Bounds on the spin states of a dimer of σ-, π- and δ-bonded ions with 10 electrons

The cluster has eight orbitals and 10 electrons, with model parameters in eV:
- ion A: orbitals σ, π, π′ and δ at ε = 0, with σ raised by 1; U = 2, J = 0.3
- ion B: orbitals σ, π, π′ and δ at ε = −1, with σ raised by 1; U = 2, J = 0.3
Each atom has Σ εᵢnᵢ + U Σ nᵢ↑nᵢ↓, plus Kanamori's (U − 5J/2)nᵢnⱼ − 2J Sᵢ·Sⱼ + J(c†ᵢ↑c†ᵢ↓cⱼ↓cⱼ↑ + h.c.) for each pair of its orbitals. The hopping −t Σσ (c†ᵢσ cⱼσ + h.c.) has t = 0.8 for A(σ)–B(σ); t = 0.4 for A(π)–B(π) and A(π′)–B(π′); t = 0.1 for A(δ)–B(δ).

E(S) is this finite model's lowest energy with total spin S, measured from 22.5 eV, the rounded minimum without hopping. Which spin is lowest, and how much of the Hilbert space does a proof need?

Bounds are rounded outwards (lower ones down, upper ones up, after a tiny safety margin that can shift even round values). Unless stated otherwise, differences and percentages come from the printed numbers.

Write n(s) for an atom with n electrons and spin s. The atomic multiplets used below are
- A: 4(2) at 7.6; 4(1) at 8.056, 8.8 and 9.4; 4(0) at 8.656; 5(3/2) at 13.8 and 14.8; 5(1/2) at 14.7 and 15.7; 6(1) at 22.1
- B: 4(1) at 4.056; 5(3/2) at 8.8; 5(1/2) at 8.924 and 9.7; 6(1) at 15.1 and 16.1; 6(0) at 15.7 and 16.7

Sort the states of spin S into classes by the multiplet on each atom. If a state's parts have lengths xₖ, then ⟨H⟩ ≥ Σ fₖxₖ² − 2Σ τₖₗxₖxₗ, where fₖ is class k's atomic energy and τₖₗ, for l < k, is the norm of the hopping between two classes. So this comparison matrix's lowest eigenvalue bounds E(S) from below. H also conserves the parity of the electron count in each of {A(σ), B(σ)}, {A(π), B(π)}, {A(π′), B(π′)} and {A(δ), B(δ)}, so each parity sector can have its own matrix, and E(S) is at least the least of their bounds. Numerically a lowest state lies in (even, even, even, even) for S = 0 and (even, odd, even, odd) for S = 1. There the matrix has 67 classes for S = 0 and 75 classes for S = 1, of which the table lists the main ones.

class | A B | f | τ to earlier rows, S = 0 | τ to earlier rows, S = 1 | x² at the bound, S = 1 | true weight
1 | 5(3/2) 5(3/2) | 0.1 | – | – | 0.129 | 0.222
2 | 4(2) 6(1) | 0.2 | no such state | 0.168 to 1 | 0.081 | 0.305
3 | 5(1/2) 5(3/2) | 1 | no such state | – | 0.069 | 0.015
4 | 5(3/2) 5(1/2) | 1 | no such state | 0.524 to 2 | 0.103 | 0.086
5 | 5(3/2) 5(1/2) | 1.224 | no such state | 0.880 to 2 | 0.041 | 0.099
6 | 4(1) 6(1) | 1.4 | 0.469 to 1 | 0.472 to 1, 0.286 to 3, 0.231 to 4, 0.394 to 5 | 0.073 | 0.035
7 | 4(1) 6(1) | 1.656 | 0.914 to 1 | 0.834 to 1, 0.373 to 3, 0.373 to 4, 0.00430 to 5 | 0.065 | 0.052
8 | 5(1/2) 5(1/2) | 1.9 | 0.494 to 6, 0.646 to 7 | 0.465 to 6, 0.528 to 7 | 0.091 | 0.018
9 | 4(1) 6(0) | 2 | no such state | 0.463 to 4, 0.557 to 5, 0.476 to 8 | 0.033 | 0.018
10 | 4(1) 6(1) | 2 | 0.505 to 1, 0.374 to 8 | 0.298 to 1, 0.189 to 3, 0.189 to 4, 0.279 to 8 | 0.016 | 0.008
11 | 5(1/2) 5(1/2) | 2.124 | 0.965 to 6, 0.00898 to 7 | 0.788 to 6, 0.00783 to 7, 0.557 to 9 | 0.023 | 0.009
12 | 4(0) 6(1) | 2.256 | no such state | 0.914 to 3, 0.646 to 8, 0.00850 to 11 | 0.025 | 0.003
13 | 4(1) 6(0) | 2.256 | no such state | 0.914 to 4, 0.00912 to 5, 0.646 to 8, 0.00722 to 11 | 0.029 | 0.016
14 | 6(1) 4(1) | 3.656 | 0.914 to 1, 0.646 to 8, 0.494 to 11 | 0.834 to 1, 0.373 to 3, 0.373 to 4, 0.236 to 5, 0.528 to 8, 0.431 to 11 | 0.024 | 0.019
the rest | … | … | … | … | 0.198 | 0.095

With their entries unrounded, the whole matrices' lowest eigenvalues are at least −1.323 and −1.742. Next, keep all states below a cut in f. Alone they give an upper bound. Keeping their coupling to the rest, whose own block is replaced by floors from its comparison matrix, gives a lower bound. For S = 1 the cuts keep 51, 647, 1316, 1460 and 1506 of 1512 states. The last row is a verified diagonalization, and the others took 28 s in all.

method | E(0) | E(1)
classes by charge alone | ≥ −2.168 | ≥ −2.193
classes by multiplet | ≥ −1.390 | ≥ −1.899
classes by multiplet and parity | ≥ −1.323 | ≥ −1.742
cut at 1 eV | [−1.323, 0.101] | [−1.742, −0.171]
cut at 3 eV | [−1.323, −0.600] | [−1.342, −0.687]
cut at 6 eV | [−1.057, −1.027] | [−1.064, −1.048]
cut at 10 eV | [−1.048, −1.045] | [−1.059, −1.055]
cut at 16 eV | [−1.048, −1.047] | [−1.059, −1.058]
all states | [−1.0478, −1.0477] | [−1.0586, −1.0585]

For S = 1 the multiplet bound in the sector shown misses the last row's upper end by 0.6835 eV, or 65% of |E(1)|, which measures the gain from hopping. Making the true state's couplings between classes all negative accounts for 5% of the unrounded slack; that part is interference around loops of classes. The ground state is a triplet, as the same diagonalization puts the spins not shown at or above −1.03 eV, and the singlet is 10.7 to 10.9 meV higher. Given its upper bound, the rows down to the cut at 6 eV already exclude the other spin shown.

With every hopping scaled, the bound by multiplet and parity and a Lanczos vector give these brackets.

factor | E(0) | E(1) | width/|E(1)|
0.25 | [0.0225, 0.0263] | [0.0075, 0.0176] | –
0.5 | [−0.228, −0.195] | [−0.319, −0.217] | 47%
1.5 | [−2.882, −2.260] | [−3.522, −2.181] | 61%
2 | [−4.590, −3.633] | [−5.391, −3.434] | 57%